Bounds on the spin states of an octahedral d⁷ complex

The cluster has seven orbitals and 11 electrons, with model parameters in eV:
- ion A: orbitals xz, yz, xy, z² and x²−y² at ε = −40.8, with z² and x²−y² raised by 1.5; U = 8, J = 0.8
- ligand L: orbitals z² and x²−y² at ε = 0; no interaction
Each atom has Σ εᵢnᵢ + U Σ nᵢ↑nᵢ↓, plus Kanamori's (U − 5J/2)nᵢnⱼ − 2J Sᵢ·Sⱼ + J(c†ᵢ↑c†ᵢ↓cⱼ↓cⱼ↑ + h.c.) for each pair of its orbitals. The hopping −t Σσ (c†ᵢσ cⱼσ + h.c.) has t = 1.36 for A(z²)–L(z²) and A(x²−y²)–L(x²−y²). Ligand orbitals are named after the d orbitals whose symmetry they share.

E(S) is this finite model's lowest energy with total spin S, measured from −153.8 eV, the rounded minimum without hopping. Which spin is lowest, and how much of the Hilbert space does a proof need?

Bounds are rounded outwards (lower ones down, upper ones up, after a tiny safety margin that can shift even round values). Unless stated otherwise, differences and percentages come from the printed numbers, and those marked ≤ are rounded up.

Write n(s) for an atom with n electrons and spin s. The atomic multiplets used below are
- A: 7(3/2) at −153.8; 7(1/2) at −152.485, −149.9 and −147.115; 8(1) at −149.8 and −148.3; 8(0) at −148.2, −147.429, −145.2 and −141.971; 9(1/2) at −138.7 and −137.2; 10(0) at −122
- L: 0 for any filling

Sort the states of spin S into classes by the multiplet on each atom. If a state's parts have lengths xₖ, then ⟨H⟩ ≥ Σ fₖxₖ² − 2Σ τₖₗxₖxₗ, where fₖ is class k's atomic energy and τₖₗ, for l < k, is the norm of the hopping between two classes. So this comparison matrix's lowest eigenvalue bounds E(S) from below. H also conserves the parity of the electron count in each of {A(z²), L(z²)}, {A(x²−y²), L(x²−y²)}, A(xz), A(yz) and A(xy), so each parity sector can have its own matrix, and E(S) is at least the least of their bounds. Numerically a lowest state lies in (even, odd, even, even, even) for S = 1/2 and (odd, odd, odd, even, even) for S = 3/2. There the matrix has 11 classes for S = 1/2 and three classes for S = 3/2.

class | A L | f | τ to earlier rows, S = 1/2 | τ to earlier rows, S = 3/2 | x² at the bound, S = 3/2 | true weight
1 | 7(3/2) 4(0) | 0 | no such state | – | 0.903 | 0.903
2 | 7(1/2) 4(0) | 1.315 | – | no such state | – | –
3 | 7(1/2) 4(0) | 3.9 | – | no such state | – | –
4 | 8(1) 3(1/2) | 4 | 1.60 to 2 | no such state | – | –
5 | 8(1) 3(1/2) | 5.5 | no such state | 1.92 to 1 | 0.096 | 0.096
6 | 8(0) 3(1/2) | 5.6 | 1.31 to 2 | no such state | – | –
7 | 8(0) 3(1/2) | 6.371 | 0.995 to 2 | no such state | – | –
8 | 7(1/2) 4(0) | 6.685 | 0.446 to 4, 0.364 to 6, 0.274 to 7 | no such state | – | –
9 | 8(0) 3(1/2) | 8.6 | 1.36 to 3 | no such state | – | –
10 | 8(0) 3(1/2) | 11.829 | 0.0258 to 2, 1.31 to 8 | no such state | – | –
11 | 9(1/2) 2(0) | 15.1 | 2.04 to 4, 1.36 to 6, 1.08 to 7, 0.459 to 10 | no such state | – | –
12 | 9(1/2) 2(1) | 15.1 | 0.680 to 4, 1.67 to 6, 1.08 to 7, 0.459 to 10 | no such state | – | –
13 | 9(1/2) 2(1) | 16.6 | no such state | 1.92 to 5 | 0.001 | 0.001
14 | 10(0) 1(1/2) | 31.8 | 1.67 to 11, 1.67 to 12 | no such state | – | –

With their entries unrounded, the matrices' lowest eigenvalues are at least −0.0011 and −0.6259. Next, keep all states below a cut in f. Alone they give an upper bound. Keeping their coupling to the rest, whose own block is replaced by floors from its comparison matrix, gives a lower bound. For S = 3/2 the cuts keep 3, 9, 24, 30 and 32 of 35 states. The last row is a verified diagonalization, and the others took 0.2 s in all.

method | E(1/2) | E(3/2)
classes by charge alone | ≥ −0.187 | ≥ −0.809
classes by multiplet | ≥ −0.002 | ≥ −0.626
classes by multiplet and parity | ≥ −0.002 | ≥ −0.626
cut at 1 eV | ≥ −0.002 | [−0.626, 0.001]
cut at 3 eV | [−0.002, 1.315] | [−0.626, 0.001]
cut at 6 eV | [−0.001, 0.296] | [−0.626, −0.605]
cut at 10 eV | [0.022, 0.161] | [−0.626, −0.605]
cut at 16 eV | [0.053, 0.056] | [−0.626, −0.605]
all states | [0.0538, 0.0539] | [−0.6259, −0.6258]

For S = 3/2 the multiplet bound in the sector shown is tight to 10⁻⁶ eV before rounding. The ground state is a quartet, and the doublet is 679.6 to 679.8 meV higher. Given its upper bound, the rows down to classes by charge alone already exclude the other spin shown.

With every hopping scaled, the bound by multiplet and parity and a numerical eigenvector give these brackets.

factor | E(1/2) | E(3/2) | width/|E(3/2)|
0.25 | [1.21906, 1.21947] | [−0.04183, −0.04182] | ≤0.03%
0.5 | [0.9465, 0.9520] | [−0.16486, −0.16485] | ≤0.01%
1.5 | [−1.313, −1.140] | [−1.31142, −1.31141] | ≤0.01%
2 | [−2.864, −2.513] | [−2.15506, −2.15505] | ≤0.01%